A three-state model of the inverse-distance sum at Mg in MgF⁻, bounded by hand

MgF⁻ has a bond of 1.85 Å, with z pointing from Mg to F. Take the Coulomb Hamiltonian Ĥ of 10 electrons (12 more are frozen) in 8 orbitals: 5σ² 6σ² 2π⁴ 7σ² of Hartree–Fock (RHF) in aug-cc-pVDZ, and the 3 virtual combinations closest to the ANO-RCC-MB space. A is the inverse-distance sum at Mg, Σ1/r over the active electrons, with r measured from the Mg nucleus (in a₀⁻¹).

Keep only the RHF determinant Φ and the normalized parts 7σ² → 3π² of ĤΦ and 6σ → 8σ of AΦ. In that order, rounding defines a finite model. With rows separated by semicolons, the energy above Φ's, in 0.01 Eh, is
H = [0, 7, 0; 7, 30, 0; 0, 0, 49],
and A = 2.99438 + 0.001B, with
B = [0, 0, 67; 0, 15, 0; 67, 0, 11].
Enclose ⟨B⟩ in the lowest eigenvector ψ of H, whose eigenvalue is E₀. Bounds are rounded outwards.

The bounds on s² and 2sΔ, and the second proof's energy U, are rounded up before they are used. Widths and the percentage come from the printed numbers.

Without its first row and column, H has Gershgorin discs that start at 30 and 49. By interlacing, its second eigenvalue is at least β = 30. The discs of B give −67 ≤ B ≤ 78. A trial vector with mean energy U and variance σ² is within an angle of ψ whose sine s obeys s² ≤ σ²/(σ² + (β − U)²). If B has mean b and variance Δ² in it, splitting ψ along and across it gives b − 2sΔ − s²(b + 67) ≤ ⟨B⟩ ≤ b + 2sΔ + s²(78 − b).

Φ itself has U = b = 0, σ² = 7² = 49 and Δ² = 67² = 4489. So s² ≤ 49/(49 + 30²) ≈ 0.0517, 2sΔ ≤ 30.5, and ⟨B⟩ lies in [−34, 35].

First-order perturbation theory gives (1, −7/30, 0/49), and 20 times that rounds to v = (20, −5, 0). Then v·v = 425, Hv = (−35, −10, 0) and Bv = (0, −75, 1340), so U = −650/425 ≈ −1.529412, σ² = 1325/425 − U² ≈ 0.77855, b = 375/425 ≈ 0.882 and Δ² = 1801225/425 − b² ≈ 4237. So s² ≤ 0.77855/(0.77855 + 31.529²) ≈ 0.000783, 2sΔ ≤ 3.65, and ⟨B⟩ lies in [−2.9, 4.6].

Correcting each entry but the first by its residual over H_ii − U gives (20, −5 + 17.6/31.5, 0/50.5), and 5 times that rounds to v = (100, −22, 0). Then v·v = 10484, Hv = (−154, 40, 0) and Bv = (0, −330, 6700), so U = −16280/10484 ≈ −1.55284243, σ² = 25316/10484 − U² ≈ 0.0034076, b = 7260/10484 ≈ 0.692 and Δ² = 44998900/10484 − b² ≈ 4292. So s² ≤ 0.0034076/(0.0034076 + 31.553²) ≈ 3.43×10⁻⁶, 2sΔ ≤ 0.243, and ⟨B⟩ lies in [0.44, 0.94].

Correcting each entry but the first by its residual over H_ii − U gives (100, −22 − 5.8/31.6, 0/50.6), and 5 times that rounds to v = (500, −111, 0). Then v·v = 262321, Hv = (−777, 170, 0) and Bv = (0, −1665, 33500), so U = −407370/262321 ≈ −1.5529446747, σ² = 632629/262321 − U² ≈ 2.2598×10⁻⁵, b = 184815/262321 ≈ 0.705 and Δ² = 1125022225/262321 − b² ≈ 4288. So s² ≤ 2.2598×10⁻⁵/(2.2598×10⁻⁵ + 31.553²) ≈ 2.27×10⁻⁸, 2sΔ ≤ 0.0198, and ⟨B⟩ lies in [0.684, 0.725].

A second proof needs no gap. If H + λB − L is positive, its mean in ψ gives λ⟨B⟩ ≥ L − E₀ ≥ L − U, with U = −1.55294 from the last v. Each L is just under the lowest eigenvalue of H + λB, found numerically, at the best of 12 round λ of each sign. For λ = 0.001 and L = −1.55233 that matrix is [1.55233, 7, 0.067; 7, 31.56733, 0; 0.067, 0, 50.56333]. Eliminating from the last row up, exactly but shown rounded, leaves [1.552241, 7; 7, 31.56733], and finally 1.552241 − 7²/31.56733 ≈ 4×10⁻⁶. All pivots are positive, so ⟨B⟩ ≥ (−1.55233 + 1.55294)/0.001 = 0.61.

For λ = −0.001 and L = −1.55374 that matrix is [1.55374, 7, −0.067; 7, 31.53874, 0; −0.067, 0, 50.54274]. Eliminating from the last row up, exactly but shown rounded, leaves [1.553651, 7; 7, 31.53874], and finally 1.553651 − 7²/31.53874 ≈ 6×10⁻⁶. All pivots are positive, so ⟨B⟩ ≤ (−1.55374 + 1.55294)/(−0.001) = 0.8.

The first proof's best interval is 4.6 times narrower than the second's. Together they put ⟨B⟩ in [0.684, 0.725], and this model's ⟨A⟩ in [2.995064, 2.995105] a₀⁻¹. Diagonalization (uncertified) gives E₀ = −1.55295, a second eigenvalue of 31.6 against β = 30, and ⟨B⟩ = 0.704, of whose size the width is 5.8%. With all ¹A₁ states of these orbitals, ⟨A⟩ would be 2.9988; the bounds cover neither the truncation nor the rounding.